What does it cost to align the spins of Bk³⁹⁺?

The berkelium ion Bk³⁹⁺ has 58 electrons and a fixed nucleus, with H = Σᵢ(−½∇ᵢ² − 97/rᵢ) + W (continuum, nonrelativistic, atomic units), where W sums 1/rᵢⱼ over 1653 pairs. Bound the lowest energy E(S) at total spin S = 0, 4, 9, 13, 17, 22, 24, 28 and 29, and compare it with the ground state's, E₀.

Bounds, including those on the percentage cost of full polarization, are rounded outwards (lower ones down, upper ones up). Gaps and percentages come from the printed numbers.

The Hartree–Fock determinant [Kr] 4d¹⁰ 4f¹² ³H gives E₀ ≤ −28310. A multiplet of spin S or more has a component with 29 + S electrons up and 29 − S down, which fill levels separately. Without W, shell n holds n² of each at −4704.5/n²:

S | up, by shell | down, by shell | Σ 1/(2n²) | E(S) ≥
0 | 1 + 4 + 9 + 15 | 1 + 4 + 9 + 15 | 63/16 | −37048
4 | 1 + 4 + 9 + 16 + 3 | 1 + 4 + 9 + 11 | 3123/800 | −36731
9 | 1 + 4 + 9 + 16 + 8 | 1 + 4 + 9 + 6 | 1539/400 | −36202
13 | 1 + 4 + 9 + 16 + 12 | 1 + 4 + 9 + 2 | 1521/400 | −35778
17 | 1 + 4 + 9 + 16 + 16 | 1 + 4 + 7 | 1669/450 | −34897
22 | 1 + 4 + 9 + 16 + 21 | 1 + 4 + 2 | 1589/450 | −33225
24 | 1 + 4 + 9 + 16 + 23 | 1 + 4 | 173/50 | −32556
28 | 1 + 4 + 9 + 16 + 25 + 2 | 1 | 109/36 | −28489
29 | 1 + 4 + 9 + 16 + 25 + 3 | 0 | 61/24 | −23915

This already excludes S = 29 for the ground state. Smearing the 58 electrons to Gaussians of width s lowers their repulsion, and their difference from a screening charge (charges q shaped like exp(−r²/a²)) has a positive Coulomb energy. Dropping that square gives Onsager's inequality W ≥ Σᵢu(rᵢ) − D, with u(r) = maxₛ[Σq erf(r/√(a² + s²))/r − 1/(√(2π)s)] and D = ΣΣqq′/√(π(a² + a′²)). That leaves independent electrons, whose lowest levels we add up. In −½∇² − 97/r + u with no condition on the spin, (q, a) = (1.8, 0.015), (5.1, 0.042), (15.7, 0.1), (35.5, 0.27) gives D ≤ 7757.86 and, per electron, the lower bounds 1s² −4203.37, 2s² −784.96, 2p⁶ −764.53, 3s² −240.82, 3p⁶ −230.32, 3d¹⁰ −210.19, 4s² −97.59, 4p⁶ −92.56, 4d¹⁰ −83.07, 4f¹² −70.10, so E₀ ≥ −20951.74 − 7757.86 ≥ −28710.

Refitting the screening for each S, and taking a determinant of that spin, brackets each excitation energy:

S | determinant | E(S) ≤ | E(S) ≥ | E(S) − E₀
0 | [Kr] 4d¹⁰ 4f¹² | −28310 | −28710 | 0 to 400
4 | [Kr] 4d¹⁰ 4f⁹ 5s 5p² | −28255 | −28649 | 0 to 455
9 | [Kr] 4d⁷ 4f⁷ 5s 5p³ 5d⁴ | −28095 | −28476 | 0 to 615
13 | [Ar] 3d¹⁰ 4s² 4p⁴ 4d⁵ 4f⁷ 5s 5p³ 5d⁵ 5f³ | −27901 | −28269 | 41 to 809
17 | [Ar] 3d⁸ 4s 4p³ 4d⁵ 4f⁷ 5s 5p³ 5d⁵ 5f⁷ | −27428 | −27774 | 536 to 1282
22 | [Ne] 3s² 3p⁴ 3d⁵ 4s 4p³ 4d⁵ 4f⁷ 5s 5p³ 5d⁵ 5f⁷ 5g⁵ | −26419 | −26727 | 1583 to 2291
24 | [Ne] 3s 3p³ 3d⁵ 4s 4p³ 4d⁵ 4f⁷ 5s 5p³ 5d⁵ 5f⁷ 5g⁷ | −25969 | −26260 | 2050 to 2741
28 | 1s² 2s 2p³ 3s 3p³ 3d⁵ 4s 4p³ 4d⁵ 4f⁷ 5s 5p³ 5d⁵ 5f⁷ 5g⁹ 6s 6p | −22782 | −23006 | 5304 to 5928
29 | 1s 2s 2p³ 3s 3p³ 3d⁵ 4s 4p³ 4d⁵ 4f⁷ 5s 5p³ 5d⁵ 5f⁷ 5g⁹ 6s 6p² | −18495 | −18683 | 9627 to 10215

Here are the certificates for four of these rows. For S = 9, (q, a) = (2.5, 0.018), (9.2, 0.057), (22, 0.15), (23.9, 0.37) and D ≤ 7233.09 (the unrounded sum of self-energies near 139, 592, 1287, 616 and cross terms near 434, 411, 182, 1423, 663, 1486). For S = 13, (q, a) = (2.3, 0.017), (9, 0.055), (23.2, 0.15), (23.1, 0.41) and D ≤ 7040.02 (the unrounded sum of self-energies near 124, 588, 1432, 519 and cross terms near 406, 399, 146, 1475, 567, 1385). For S = 24, (q, a) = (2.2, 0.017), (8.2, 0.053), (14.8, 0.15), (32.6, 0.41) and D ≤ 5880.12 (the unrounded sum of self-energies near 114, 506, 583, 1034 and cross terms near 366, 243, 197, 861, 730, 1247). For S = 29, (q, a) = (2, 0.025), (6.9, 0.075), (17, 0.19), (31.8, 0.44) and D ≤ 4876.22 (the unrounded sum of self-energies near 63.8, 253, 607, 917 and cross terms near 197, 200, 163, 648, 555, 1273). Lower bounds on the filled levels:

subshell | S = 9 | S = 13 | S = 24 | S = 29
1s | 1↑ 1↓ −4217.07 | 1↑ 1↓ −4221.45 | 1↑ 1↓ −4272.72 | 1↑ −4378.87
2s | 1↑ 1↓ −797.09 | 1↑ 1↓ −801.78 | 1↑ 1↓ −845.07 | 1↑ −899.11
2p | 3↑ 3↓ −776.65 | 3↑ 3↓ −781.42 | 3↑ 3↓ −826.53 | 3↑ −888.70
3s | 1↑ 1↓ −251.28 | 1↑ 1↓ −255.34 | 1↑ −282.06 | 1↑ −304.27
3p | 3↑ 3↓ −240.95 | 3↑ 3↓ −245.09 | 3↑ −273.30 | 3↑ −297.95
3d | 5↑ 5↓ −221.27 | 5↑ 5↓ −225.57 | 5↑ −257.45 | 5↑ −285.53
4s | 1↑ 1↓ −104.63 | 1↑ 1↓ −107.38 | 1↑ −118.48 | 1↑ −127.26
4p | 3↑ 3↓ −99.69 | 3↑ 1↓ −102.47 | 3↑ −114.07 | 3↑ −123.56
4d | 5↑ 2↓ −90.42 | 5↑ −93.31 | 5↑ −106.08 | 5↑ −116.35
4f | 7↑ −78.01 | 7↑ −81.14 | 7↑ −95.85 | 7↑ −106.07
5s | 1↑ −55.05 | 1↑ −56.22 | 1↑ −59.99 | 1↑ −63.55
5p | 3↑ −52.68 | 3↑ −53.84 | 3↑ −57.72 | 3↑ −61.50
5d | 4↑ −48.33 | 5↑ −49.49 | 5↑ −53.60 | 5↑ −57.52
5f | empty | 3↑ −43.98 | 7↑ −48.26 | 7↑ −51.90
5g | empty | empty | 7↑ −42.02 | 9↑ −44.88
6s | empty | empty | empty | 1↑ −37.82
6p | empty | empty | empty | 2↑ −36.70

So E(9) ≥ −21242.00 − 7233.09 ≥ −28476, E(13) ≥ −21228.20 − 7040.02 ≥ −28269, E(24) ≥ −20379.12 − 5880.12 ≥ −26260 and E(29) ≥ −13806.12 − 4876.22 ≥ −18683. As −28269 > −28310, every ground state of Bk³⁹⁺ has S ≤ 12. S = 9 is not excluded: its determinant is 215 above the best one, but its gap is 381. Between neighbouring rows the bounds prove E(13) < E(17), E(17) < E(22), E(22) < E(24), E(24) < E(28) and E(28) < E(29).

Each gap, split by evaluating the steps in the determinant, against its exchange energy X (uncertified):

S | gap | smearing loss | dropped square | the rest | X | gap/X
0 | 400 | 175 | 222 | 3 | 418 | 0.96
4 | 394 | 172 | 218 | 4 | 412 | 0.96
9 | 381 | 166 | 211 | 4 | 406 | 0.94
13 | 368 | 159 | 206 | 3 | 404 | 0.91
17 | 346 | 149 | 195 | 2 | 397 | 0.87
22 | 308 | 131 | 175 | 2 | 384 | 0.80
24 | 291 | 122 | 166 | 3 | 384 | 0.76
28 | 224 | 91 | 132 | 1 | 354 | 0.63
29 | 188 | 69 | 117 | 2 | 329 | 0.57

From S = 0 to 29 the antiparallel pairs, which no Fermi hole keeps apart, go from 841 to 0, and the smearing loss from 42% to 21% of X. Full polarization costs between 34.0% and 35.6% of the total binding energy.